A correlation in the Ising ferromagnet on the prismatic pentagonal lattice

The infinite prismatic pentagonal lattice has sites A, B and C in each cell (x,y). The bonds are A–B, A–B(−1,0), A–C(0,−1), B–C, C–C(1,0) and their translates, where a bare letter means cell 0. Each site has a spin + or −, and δᵢⱼ is 1 for equal spins and 0 otherwise. The Boltzmann weight has a factor 2^δᵢⱼ for each bond. Up to a shift of the energy's zero, that is H = −ΣJσᵢσⱼ with βJ = 0.347. Bound ⟨δᵢⱼ⟩ on sites B and C, averaged over the lattice's symmetries, in any periodic Gibbs state.

Bounds are rounded outwards (lower ones down, upper ones up), and the gaps between them come from the printed numbers.

Averaging over lattice symmetries and reversing all spins keeps a state Gibbs. In a Gibbs state any finite set of free sites has Boltzmann probabilities given its boundary (the Dobrushin–Lanford–Ruelle equations), but the boundary's distribution is unknown. So any quantity's average lies between its least and greatest conditional mean, and terms that average to zero by symmetry may be added to it first. The tables give these conditional means, with one boundary state for each distinct row of means, and in each ⟨X⟩ is the wanted average.

Let site 0 = C be free, with the boundary 1 = A(0,1), 2 = B, 3 = C(1,0), 4 = C(−1,0). Take X = (δ₀₁ + δ₀₂)/2.
boundary | odds +:− | X
++++ | 16:1 | 16/17
+++− | 4:1 | 4/5
++−− | 1:1 | 1/2
X is least at ++−−, so ⟨X⟩ ≥ 1/2. X is greatest at ++++, so ⟨X⟩ ≤ 16/17.

Let site 0 = A be free, with the boundary 1 = B, 2 = B(−1,0), 3 = C(0,−1). Take X = δ₀₃.
boundary | odds +:− | X
+++ | 8:1 | 8/9
++− | 2:1 | 1/3
+−+ | 2:1 | 2/3
X is least at ++−, so ⟨X⟩ ≥ 1/3. X is greatest at +++, so ⟨X⟩ ≤ 8/9.

Let sites 0 = B(−1,0) and 1 = A be free, with the boundary 2 = A(−1,0), 3 = C(−1,0), 4 = B, 5 = C(0,−1). Take X = (δ₀₃ + δ₁₅)/2, Y = δ₀₁ and V = (δ₀₂ + δ₁₄)/2. By symmetry ⟨Y⟩ = ⟨V⟩.
boundary | odds ++:+−:−+:−− | X | Y | V | X + (1/2)(Y − V) | X + (4/3)(Y − V)
++++ | 16:2:2:1 | 6/7 | 17/21 | 6/7 | 0.833 | 50/63
+++− | 8:4:1:2 | 3/5 | 2/3 | 7/10 | 7/12 | 0.556
++−+ | 8:4:1:2 | 7/10 | 2/3 | 3/5 | 0.733 | 0.789
++−− | 8:16:1:8 | 8/11 | 16/33 | 8/11 | 0.606 | 0.404
+−+− | 2:1:1:2 | 1/2 | 2/3 | 1/2 | 7/12 | 0.722
X + (1/2)(Y − V) is least at +++− and +−+−, so ⟨X⟩ ≥ 7/12. X + (4/3)(Y − V) is greatest at ++++, so ⟨X⟩ ≤ 50/63.

Using every such identity gives a linear program for the boundary states' probabilities. Each row below adds one set of free sites, which replaces any that it contains. Gaps are relative to |⟨δᵢⱼ⟩ − 1/2|, the distance from random states, which is 0.180 at the Monte Carlo estimate ⟨δᵢⱼ⟩ ≈ 0.680.
region added | unknowns | ⟨δᵢⱼ⟩ ≥ | ⟨δᵢⱼ⟩ ≤ | gap | time
each single site | 8 | 0.500 | 0.889 | 216% | 0.01 s
B(−1,0), A | 11 | 0.583 | 0.792 | 116% | 0.01 s
C(0,−1), A | 16 | 0.583 | 0.785 | 112% | 0.01 s
C, C(1,0) | 30 | 0.583 | 0.783 | 111% | 0.02 s
A, B, A(1,0) | 34 | 0.597 | 0.763 | 92% | 0.03 s
B(0,−1), C(0,−1), A | 38 | 0.606 | 0.762 | 87% | 0.03 s
C(0,−1), A, B, A(1,0) | 60 | 0.630 | 0.735 | 58% | 0.04 s
C(0,−1), C(1,−1), A, B, A(1,0) | 50 | 0.631 | 0.735 | 58% | 0.03 s
C(1,−1), A, B, A(1,0), B(1,0), A(2,0) | 86 | 0.631 | 0.735 | 58% | 0.08 s
B(0,−1), C(0,−1), A(1,−1), B(1,−1), C(1,−1), A, A(1,0) | 108 | 0.650 | 0.721 | 39% | 0.2 s

In row 9, the range is [0.586, 0.771] from one region and its own symmetries alone, the same with identities between single sites and [0.631, 0.735] with those between pairs. With the weight 2^(δᵢⱼ) changed to w^(δᵢⱼ), row 9 gives [0.554, 0.558] at w = 5/4, [0.591, 0.613] at w = 3/2, [0.650, 0.911] at w = 3 and [0.640, 0.986] at w = 5.